Ground-state conditions that use the Hamiltonian: 8 electrons in 7 orbitals of the molecule C=C=NN

The molecule C₂H₄N₂ (SMILES C=C=NN, with its heavy atoms numbered from the left). Bond lengths in Å: C1–C2 1.30; C1–H6 1.08. We keep 8 electrons in 7 localized RHF/6-31G orbitals, and freeze the other 22. Filled in the mean field: 1 = σ(C1–C2), 2 = σ(C1–H6), 3 = sp(N3), 4 = π(C1–C2). Empty: 5 = π*(C1–C2), 6 = σ*(C1–H6), 7 = σ*(C1–C2).

H = Σ h_pq E_pq + ½ Σ (pq|rs)(E_pq E_rs − δ_qr E_ps), where E_pq = a_p†a_q + b_p†b_q, and a and b annihilate up and down electrons. Our bounds are for this finite model, defined by these rounded integrals, with h_pq = h_qp, (pq|rs) = (qp|rs) = (rs|pq) and all others zero. Repulsion integrals under 10 were replaced by their mean field. All energies are in millihartree.
h11 = −4022, h22 = −3295, h33 = −2686, h44 = −3108, h55 = −2834, h66 = −2382, h77 = −2680, h12 = −127, h13 = 6, h16 = −43, h17 = −51, h23 = −2, h24 = 1, h26 = −368, h27 = −106, h34 = 60, h35 = −138, h45 = −35, h57 = −6, h67 = −49
(11|11) = 756, (11|22) = 411, (11|33) = 270, (11|44) = 519, (11|55) = 518, (11|66) = 413, (11|77) = 695, (22|22) = 681, (22|33) = 180, (22|44) = 391, (22|55) = 376, (22|66) = 639, (22|77) = 448, (33|33) = 726, (33|44) = 255, (33|55) = 330, (33|66) = 179, (33|77) = 266, (44|44) = 461, (44|55) = 460, (44|66) = 384, (44|77) = 513, (55|55) = 496, (55|66) = 370, (55|77) = 526, (66|66) = 647, (66|77) = 451, (77|77) = 697
(12|12) = 17, (14|14) = 68, (15|15) = 29, (16|16) = 18, (17|17) = 143, (24|24) = 22, (25|25) = 22, (26|26) = 156, (27|27) = 24, (35|35) = 48, (45|45) = 130, (46|46) = 14, (47|47) = 30, (56|56) = 15, (57|57) = 44, (67|67) = 24
(11|17) = −20, (11|26) = 101, (11|27) = 36, (11|35) = 55, (11|45) = −22, (22|12) = 26, (22|16) = 26, (22|17) = 80, (22|34) = 22, (22|35) = 44, (22|45) = 103, (33|17) = −39, (33|26) = 19, (33|27) = 11, (33|34) = −14, (33|35) = −123, (33|45) = −65, (44|26) = 79, (44|27) = 18, (44|35) = 48, (44|45) = 10, (55|17) = −25, (55|26) = 79, (55|27) = 18, (55|34) = −11, (55|35) = 35, (55|45) = −28, (66|12) = 18, (66|16) = 20, (66|17) = 87, (66|26) = −16, (66|34) = 21, (66|35) = 43, (66|45) = 101, (77|26) = 114, (77|27) = 25, (77|35) = 58
(12|16) = 16, (12|17) = 14, (12|27) = 12, (12|45) = 11, (12|67) = 15, (14|15) = −13, (14|24) = 13, (14|25) = 18, (14|46) = 10, (14|56) = 12, (14|57) = 50, (15|47) = 27, (15|57) = −11, (16|27) = 12, (16|67) = 18, (17|26) = 36, (17|34) = 24, (17|45) = 105, (24|25) = 21, (24|46) = 15, (24|47) = 10, (24|56) = 15, (25|46) = 15, (25|56) = 16, (25|57) = 13, (26|35) = 12, (26|45) = 34, (26|67) = −10, (27|45) = −12, (27|67) = 19, (34|45) = 32, (46|56) = 14

We want to raise a lower bound on the energy E of the lowest singlet by using that it is an eigenstate, and not just any state. The variational 2-RDM (two-electron reduced density matrix) lower bound, or bootstrap, is a semidefinite program. Its unknowns are the one- and two-body moments (expectation values), and it minimizes ⟨H⟩ under conditions that the true state meets. The moments that it finds, the minimizer, need not be those of any state. They can be taken real, and averaged over spin rotations. They obey the sum rules ⟨N⟩ = 8, ⟨E_pq N⟩ = 8⟨E_pq⟩ and ⟨S²⟩ = 0, with ⟨b_p†a_q S₊⟩ = 0 since S₊ = Σ a_p†b_p annihilates a singlet. The usual conditions are ⟨O†O⟩ ≥ 0 for every O that removes two electrons (the P condition), adds two (Q) or moves one (G), and each splits into a singlet and a triplet block by the spin of O. We first tried the removal, attachment and spin-flip conditions below on top of P, Q and G, with thresholds just under the exact ones, but together they closed under 1% of the gap. So, to give them more to do, we start with Q alone. At each step we try further conditions, going on to larger ones, up to a limit, if none gains much. We shortlist them by their results, and from that list keep the cheapest that gains at least half as much as the best.

For orbital 1, say, α1 = a1†a1, β1 = b1†b1, α1′ = 1 − α1, n1 = E11, m1 = 2 − n1, S1 is its spin, and z1, s1 and d1 project on zero, single and double occupation. A configuration lists the number of electrons in each orbital. The upper bound comes from a trial state, here the lowest singlet eigenvector, at −15769.698. Its main configurations, with their weights rounded down, are 2222000 95.8%, 2220200 2.0%, 2022020 0.71%, 1221101 0.68%, 0222002 0.21%, 2121110 0.13%. Numbers are computed in floating point unless they are called proved. Proved bounds are rounded outwards. Unproved energies and gains can be off by 1 in their last digit, as we round them so that they add up. Working uses the printed numbers, an expectation value given without working uses the unrounded moments, and a 0 may be a small number rounded.

If O takes the state into sectors whose energies are all at least E + Δ, then ⟨O†[H, O]⟩ ≥ Δ⟨O†O⟩. With O a combination of single annihilators (removal) or creators (attachment), this is a matrix condition on the two-body moments, as in the extended Koopmans theorem. For spin flips, O is a combination of the a_p†b_q, and we add the same inequality for O†, which cancels the three-body terms.

We need proved thresholds Δ. The trial state proves E ≤ −15769.697, and P, Q and G prove these bounds on the neighbouring sectors, all rounded outwards.
Removing an electron gives a doublet, at least −15417.414. So removal energies are at least −15417.414 − (−15769.697) ≥ 352.
Adding an electron gives a doublet, at least −15455.742. So attachment energies are at least −15455.742 − (−15769.697) ≥ 313.
Flipping a spin gives a triplet, at least −15523.388. So spin-flip energies are at least −15523.388 − (−15769.697) ≥ 246.

Step 1. Q alone gives −17790.066, which leaves a gap of 2020.368. We show a few of the moments, rounded, in units of 10⁻³. We mostly pick ones that differ a lot from the trial state's, or that a test below depends on.
moment | meaning | trial state | minimizer
d5 | π*(C1–C2) doubly occupied | 22 | 1000
d6 | σ*(C1–H6) doubly occupied | 7 | −1905
n5 | electrons in π*(C1–C2) | 54 | 1999
n5n6 | electrons in π*(C1–C2) times electrons in σ*(C1–H6) | 3 | −1810
n6n7 | electrons in σ*(C1–H6) times electrons in σ*(C1–C2) | 1 | 6387
S6·S7 | spin correlation of σ*(C1–H6) and σ*(C1–C2) | 0 | −2094
E71 | an electron from σ(C1–C2) to σ*(C1–C2) | 10 | 534
Against the trial state, the minimizer changes the terms of H that move no electrons by −1586.41. Among the others, it saves most on moving an electron from σ(C1–C2) to σ*(C1–C2) (−322.39), then an electron from σ(C1–H6) to σ*(C1–H6) (−210.45).

The largest Δ at which each condition holds in the trial state is 385 for removal, 328 for attachment and 262 for spin flips, and in the minimizer 13, 769 and −23. That leaves out the eigenvectors of the right-hand side's matrix with eigenvalues under 0.0001.

At each step we search separately for broken removal, attachment and spin-flip inequalities, and reserve up to two numbered tests for them in this step, and up to one in each later step, even if other kinds of test promise more. To find the other numbered tests, we scan thousands of simple inequalities at the minimizer, and pick a few that it breaks, favouring short ones with a large estimated gain.

(1) This tests the energy of removing an electron from π*(C1–C2), with O = b5. We write out the commutator's largest terms, with the moments as plain numbers, and add the others last.
⟨O†[H, O]⟩ = ⟨−496 d5 − 252 n5n7 − 181.25 n5n6 − 152.5 n5 − 79 E62n5 + 251.75 m1n5 + 182.5 m2n5 + …⟩ = −496(0.9997) − 252(−1.7668) − 181.25(−1.8097) − 152.5(1.9993) − 79(0.9574) + 251.75(0.2297) + 182.5(0.193) + 30.58 ≈ 20.49
⟨O†O⟩ = ⟨½ n5⟩ = 0.9997
With Δ = 352, ⟨O†[H, O]⟩ − Δ⟨O†O⟩ = 20.49 − 352(0.9997) ≈ −331.4, which is impossible. The trial state gives 18.38.

(2) This tests the energy of flipping a spin in σ*(C1–H6), with O = a6†b6.
⟨[O†, [H, O]]⟩ = ⟨−114 E62n7 + 64 S6·S7 − 79 E62n5 − 24 E71n6 − 36 E71E62 − 36 E71E26 + 101 E62m1 + …⟩ = −114(−1.5467) + 64(−2.0941) − 79(0.9574) − 24(−1.7022) − 36(−0.5587) − 36(0.4968) + 101(−0.1109) + 13.42 ≈ 11.97
⟨O†O + OO†⟩ = ⟨n6 − 2 d6⟩ = 2.9047
With Δ = 246, ⟨[O†, [H, O]]⟩ − Δ⟨O†O + OO†⟩ = 11.97 − 246(2.9047) ≈ −702.59, which is impossible. The trial state gives 2.54.

(3) X = β5 + α6 + β6 takes integer values, so X(X − 1) ≥ 0.
⟨½X(X − 1)⟩ = ⟨β5α6 + β5β6 + α6β6⟩ = −452 + (−452) + (−1905) = −2809, which is impossible. The trial state gives 8.8.

Erdahl's T1 condition is ⟨O†O + OO†⟩ ≥ 0 for any sum O of products of three annihilators. The three-body terms cancel. Braces limit O to some orbitals.
A condition's cost is its number of Lagrange multipliers: one for an equation or inequality, and r(r + 1)/2 for each spin block with r rows, which makes 3724 for P, Q and G. Its least eigenvalue is that of its matrix at the current minimizer, in the moments' units, with a row for each distinct product of operators. Its gain is the rise in the bound when we add it and solve again.
To search for good orbitals for a type of condition, we estimate the gains of many choices, solve with up to three of the most promising, and list the best. Other candidates may just take the orbitals of a numbered test. In all we solve with 16 conditions, and list 12. From a long list like this one we also drop some at random, but never the best of all.
condition | cost | least eigenvalue | gain
(2) alone | 1 | – | 456.803
(1) alone | 1 | – | 506.188
(3) alone | 1 | – | 896.592
removal energies ≥ 352 | 28 | – | 617.820
attachment energies ≥ 313 | 28 | – | 0.000
T1 on {1,6,7} | 37 | −1990 | 1298.265
(3) for every choice of orbitals | 42 | – | 1134.199
triplet P | 231 | −500 | 1368.717
singlet P | 406 | −1985 | 1724.734
singlet G | 1225 | −5969 | 2004.096
triplet G | 1225 | −2985 | 1883.284
spin-flip energies ≥ 246 | 1225 | – | 569.765
We keep T1 on {1,6,7}, and the gap falls to 722.103.

Step 2.
moment | meaning | trial state | minimizer
d5 | π*(C1–C2) doubly occupied | 22 | 931
n5 | electrons in π*(C1–C2) | 54 | 1542
z1 | σ(C1–C2) empty | 3 | 368
n5n7 | electrons in π*(C1–C2) times electrons in σ*(C1–C2) | 8 | −1289
E62 | an electron from σ(C1–H6) to σ*(C1–H6) | 0 | 353
With K = n5 + n6 + n7 electrons excited, ⟨K(K − 1)⟩/⟨K⟩ would be 1 for double excitations alone. It is 1.04 in the trial state and 1.53 in the minimizer, whose excitations come in larger bunches.

(4) This tests the energy of adding an electron to σ(C1–C2), with O = a1†.
⟨O†[H, O]⟩ = ⟨−756 z1 + 251.75 m1n5 − 475.5 m1 − 71.5 E71² + 202 m1n6 + 311.75 m1n7 + 143 S1·S7 + …⟩ = −756(0.368) + 251.75(0.7941) − 475.5(0.3973) − 71.5(−1.2038) + 202(0.2917) + 311.75(0.0805) + 143(0.1499) + 28.38 ≈ −47.3
⟨O†O⟩ = ⟨½ m1⟩ = 0.1987
With Δ = 313, ⟨O†[H, O]⟩ − Δ⟨O†O⟩ = −47.3 − 313(0.1987) ≈ −109.49, which is impossible. The trial state gives 9.71.

(5) X = α5 + β7 − α1′ takes integer values, so X(X − 1) ≥ 0.
⟨½X(X − 1)⟩ = ⟨α1′ − α1′α5 − α1′β7 + α5β7⟩ = 199 − 198 − 70 + (−398) = −467, which is impossible. The trial state gives 5.

Three sets in braces give the orbitals for each of O's three factors. Doublet or quartet limits O to that spin. We can ask that a few orbitals have a positive reduced density matrix, with only the electron numbers and spins that the other orbitals can complete. Its higher moments are new unknowns, shared with any other condition on those orbitals. The stability condition is ⟨[O†, [H, O]]⟩ ≥ 0 for every combination O of the E_pq, which keeps N and S and so can't lower the energy. A density matrix has a row for each allowed state. Higher moments are chosen to make the least eigenvalue as large as possible, even where kept conditions share them.
We solve with 15 conditions, and list 12.
condition | cost | least eigenvalue | gain
(4) alone | 1 | – | 52.880
removal energies ≥ 352 | 28 | – | 49.131
attachment energies ≥ 313 | 28 | – | 59.796
T1 on {4,5,7} | 37 | −741 | 264.000
doublet T1 on {1}{7}{1,2,4,5,6} | 45 | −616 | 348.762
density matrix of {1,5,7} | 105 | −51 | 234.218
triplet P | 231 | −420 | 379.384
singlet P | 406 | −809 | 439.461
stability condition | 1225 | – | 2.924
singlet G | 1225 | −2003 | 706.233
triplet G | 1225 | −1125 | 587.839
spin-flip energies ≥ 246 | 1225 | – | 179.232
The last addition has cut the gain of removal energies ≥ 352 from 617.820 to 49.131. We keep triplet P, and the gap falls to 342.719.

Step 3.
moment | meaning | trial state | minimizer
d5 | π*(C1–C2) doubly occupied | 22 | 742
n5n7 | electrons in π*(C1–C2) times electrons in σ*(C1–C2) | 8 | −792
S5·S7 | spin correlation of π*(C1–C2) and σ*(C1–C2) | −3 | 684
E62 | an electron from σ(C1–H6) to σ*(C1–H6) | 0 | 140
E75² | a pair from π*(C1–C2) to σ*(C1–C2) | 5 | −2471
⟨K(K − 1)⟩/⟨K⟩ is 2.67, against 1.04 in the trial state.

(6) This tests the energy of flipping a spin in π*(C1–C2) and σ*(C1–C2), with O = a5†b7 + a7†b5.
⟨[O†, [H, O]]⟩ = ⟨141 E75² + 662 n5 − 100 E54² − 342 d7 + 94 S5·S7 + 100 E74² + 114 E51² + …⟩ = 141(−2.4708) + 662(0.166) − 100(−0.757) − 342(0.1969) + 94(0.6835) + 100(0.6043) + 114(0.5294) + 127.78 = 82.68
⟨O†O + OO†⟩ = ⟨n5 + n7 − n5n7 + (4/3) S5·S7 − 2 E75²⟩ = 6.8727
With Δ = 246, ⟨[O†, [H, O]]⟩ − Δ⟨O†O + OO†⟩ = 82.68 − 246(6.8727) ≈ −1608, which is impossible. The trial state gives 51.56.

(7) The spin of σ*(C1–C2) can couple to π*(C1–C2) only while that holds one electron, and S5·S7 is −¾ in a singlet and ¼ in a triplet. So S5·S7 ≤ ¼ s5.
⟨¼ s5 − S5·S7⟩ = ¼(−1318) − 684 = −1013.5, which is impossible. The trial state gives 5.4.

We solve with 15 conditions, and list 11.
condition | cost | least eigenvalue | gain
(6) alone | 1 | – | 45.703
density matrix of {5,7} | 15 | −507 | 68.967
doublet T1 on {4}{5,7}{4,5,7} | 21 | −912 | 90.629
attachment energies ≥ 313 | 28 | – | 0.000
removal energies ≥ 352 | 28 | – | 0.000
T1 on {4,5,7} | 37 | −921 | 102.176
(7) for every choice of orbitals | 42 | – | 40.609
singlet P | 406 | −898 | 212.862
singlet G | 1225 | −1691 | 327.702
spin-flip energies ≥ 246 | 1225 | – | 150.085
triplet G | 1225 | −1091 | 215.312
We keep singlet P, and the gap falls to 129.857.

Step 4.
moment | meaning | trial state | minimizer
m1n5 | holes in σ(C1–C2) times electrons in π*(C1–C2) | 9 | 130
m4n6 | holes in π(C1–C2) times electrons in σ*(C1–H6) | 2 | 129
n5n7 | electrons in π*(C1–C2) times electrons in σ*(C1–C2) | 8 | 140
E71² | a pair from σ(C1–C2) to σ*(C1–C2) | −95 | −350
E71E54 | electrons from σ(C1–C2) to σ*(C1–C2) and from π(C1–C2) to π*(C1–C2) | −149 | −721
Against the trial state, the minimizer changes the terms of H that move no electrons by +129.39. Among the others, it saves most on moving two electrons from σ(C1–C2) and π(C1–C2) to π*(C1–C2) and σ*(C1–C2) (−101.08), then a pair from σ(C1–C2) to σ*(C1–C2) (−36.46), then a pair from σ(C1–H6) to σ*(C1–H6) (−34.34).
⟨K(K − 1)⟩/⟨K⟩ is 4.30, against 1.04 in the trial state.

(8) This tests the amplitude for moving two electrons from σ(C1–C2) and π(C1–C2) to π*(C1–C2) and σ*(C1–C2) with the T1 operators u = a1a5b5, v = a4b5a7, w = b4a5a7 and x = a1a4b4, writing (u,v) for ⟨u†v + vu†⟩.
(u,u) = ⟨α1α5β5 + α1′α5′β5′⟩ = ⟨α1′ − α1′α5 − α1′β5 + α5β5⟩ = 32 − 32 − 32 + 43 = 11
(v,v) = ⟨α4β5α7 + α4′β5′α7′⟩ = ⟨α4′ − α4′β5 − α4′α7 + β5α7⟩ = 34 − 33 − 32 + 35 = 4
(w,w) = ⟨β4α5α7 + β4′α5′α7′⟩ = ⟨β4′ − β4′α5 − β4′α7 + α5α7⟩ = 34 − 33 − 32 + 35 = 4
(x,x) = ⟨α1α4β4 + α1′α4′β4′⟩ = ⟨1 − α1′ − α4′ − β4′ + α1′α4′ + α1′β4′ + α4′β4′⟩ = 1000 − 32 − 34 − 34 + 34 + 34 + 41 = 1009
(u,v) = ⟨−a4†a7†a5a1⟩ = 0
(u,w) = ⟨−a7†b4†b5a1⟩ = 0
(u,x) = ⟨a5†b5†b4a4⟩ = −199
(v,w) = ⟨−a4†b5†b4a5⟩ = 0
(v,x) = ⟨a7†b5†b4a1⟩ = −180
(w,x) = ⟨a5†a7†a4a1⟩ = 181
For O = 3u + 3v − 3w + x, (O,O) = 9(11) + 9(4) + 9(4) + 1009 + 18(0) − 18(0) + 6(−199) − 18(0) + 6(−180) − 6(181) = −2180, which is impossible. The trial state gives 271.

We solve with 13 conditions, and list 9.
condition | cost | least eigenvalue | gain
(8) with any coefficients | 10 | −89 | 43.162
attachment energies ≥ 313 | 28 | – | 0.096
removal energies ≥ 352 | 28 | – | 0.000
T1 on {1,4,5} | 37 | −28 | 10.872
T1 on {1,4}{4,5}{4,5,7} | 101 | −89 | 44.521
doublet T1 on {4,5}{4,5}{1,2,6,7} | 136 | −92 | 55.852
triplet G | 1225 | −18 | 6.172
spin-flip energies ≥ 246 | 1225 | – | 0.543
singlet G | 1225 | −436 | 118.889
We keep singlet G, and the gap falls to 10.968.

Step 5. The unit is now 10⁻⁴.
moment | meaning | trial state | minimizer
m2m4 | holes in σ(C1–H6) times holes in π(C1–C2) | 26 | 405
m4n6 | holes in π(C1–C2) times electrons in σ*(C1–H6) | 25 | 410
S1·S5 | spin correlation of σ(C1–C2) and π*(C1–C2) | 17 | 30
E71² | a pair from σ(C1–C2) to σ*(C1–C2) | −950 | −1380
E52E64 | electrons from σ(C1–H6) to π*(C1–C2) and from π(C1–C2) to σ*(C1–H6) | −293 | −1710
⟨K(K − 1)⟩/⟨K⟩ is 2.53, against 1.04 in the trial state.

T2 is like T1, but for products of a creator followed by two annihilators. T2′ extends T2 by letting each of its two squares add its own single annihilators, on any of the same orbitals, to O.
(9) This tests the amplitude for moving a pair from σ(C1–H6) to σ*(C1–H6) with the T2′ operators u = a6, v = b6†a2b2, w = b5†a2b4 and x = b5†b2a4.
⟨u†u⟩ = ⟨α6⟩ = 112
(v,v) = ⟨α2β2β6′ + α2′β2′β6⟩ = ⟨1 − α2′ − β2′ − β6 + α2′β2′ + α2′β6 + β2′β6⟩ = 9992
(w,w) = ⟨α2β4β5′ + α2′β4′β5⟩ = ⟨1 − α2′ − β4′ − β5 + α2′β4′ + α2′β5 + β4′β5⟩ = 9801
(x,x) = ⟨β2α4β5′ + β2′α4′β5⟩ = ⟨1 − β2′ − α4′ − β5 + β2′α4′ + β2′β5 + α4′β5⟩ = 9770
⟨u†v⟩ = ⟨−a6†b6†b2a2⟩ = 1038
⟨u†w⟩ = ⟨−a6†b5†b4a2⟩ = 406
⟨u†x⟩ = ⟨a6†b5†b2a4⟩ = −630
(v,w) = ⟨−b4†b6†b5b2⟩ = 38
(v,x) = ⟨a4†b6†b5a2⟩ = −17
(w,x) = ⟨−a2†b4†b2a4⟩ = −8
For O = 23u − 2v − w + x and R = −2v − w + x, ⟨O†O + RR†⟩ = 529(112) + 4(9992) + 9801 + 9770 − 92(1038) − 46(406) + 46(−630) + 4(38) − 4(−17) − 2(−8) = −24129, which is impossible. The trial state gives 8878.

(10) The spin of π*(C1–C2) can couple to σ(C1–C2) only while that holds one electron. So S1·S5 ≤ ¼ s1.
⟨¼ s1 − S1·S5⟩ = ¼(60) − 30 = −15, which is impossible. The trial state gives 1.8.

We solve with 14 conditions, and list 10.
condition | cost | least eigenvalue | gain
(9) with any coefficients | 10 | −52 | 2.231
doublet T1 on {7}{1,7}{2,6} | 21 | −38 | 1.260
attachment energies ≥ 313 | 28 | – | 0.000
removal energies ≥ 352 | 28 | – | 0.000
T1 on {4,5,6} | 37 | −85 | 0.839
(10) for every choice of orbitals | 42 | – | 0.926
T2′ on {5,6}†{2}{2,4} | 108 | −60 | 2.336
doublet T1 on {4,5}{4,5}{1,2,6,7} | 136 | −163 | 2.293
spin-flip energies ≥ 246 | 1225 | – | 0.129
triplet G | 1225 | −253 | 6.701
We keep triplet G, and the gap falls to 4.267.

How much does the threshold matter? The least removal energy, from the sectors' lowest eigenvalues, is 366.2. We impose the removal condition with several thresholds, valid or not.
Δ | bound at the start | with our other additions
152 | −17557.205 | −15773.965
352 | −17172.246 | −15773.965
390 | −17113.755 | −15773.720
435 | −17042.752 | −15716.751
485 | −16951.925 | over 100 above the trial state
From Δ = 435 on, a result lies above the trial state's −15769.698. So a threshold that is only guessed can give a false bound.

Our five additions cost 3124. Leaving out each addition in turn would lose 0.037, 0.024, 2.046, 119.418 and 6.701. For comparison, P, Q and G leave 4.304 alone, or 0.076 with all of T2′.

For the conditions that we kept, the Lagrange multipliers write H as a constant plus terms with nonnegative expectation values (a sum-of-squares certificate, too long to print). Rounding them and the trial state, checking in exact arithmetic and rounding the result outwards proves −15773.966 ≤ E ≤ −15769.697.
Evaluating the certificate in the trial state shows where the remaining gap is, rounded so as to add up: 0.473 in Q, 0.129 in T1 on {1,6,7}, 0.108 in triplet P, 0.241 in singlet P, 2.352 in singlet G and 0.964 in triplet G.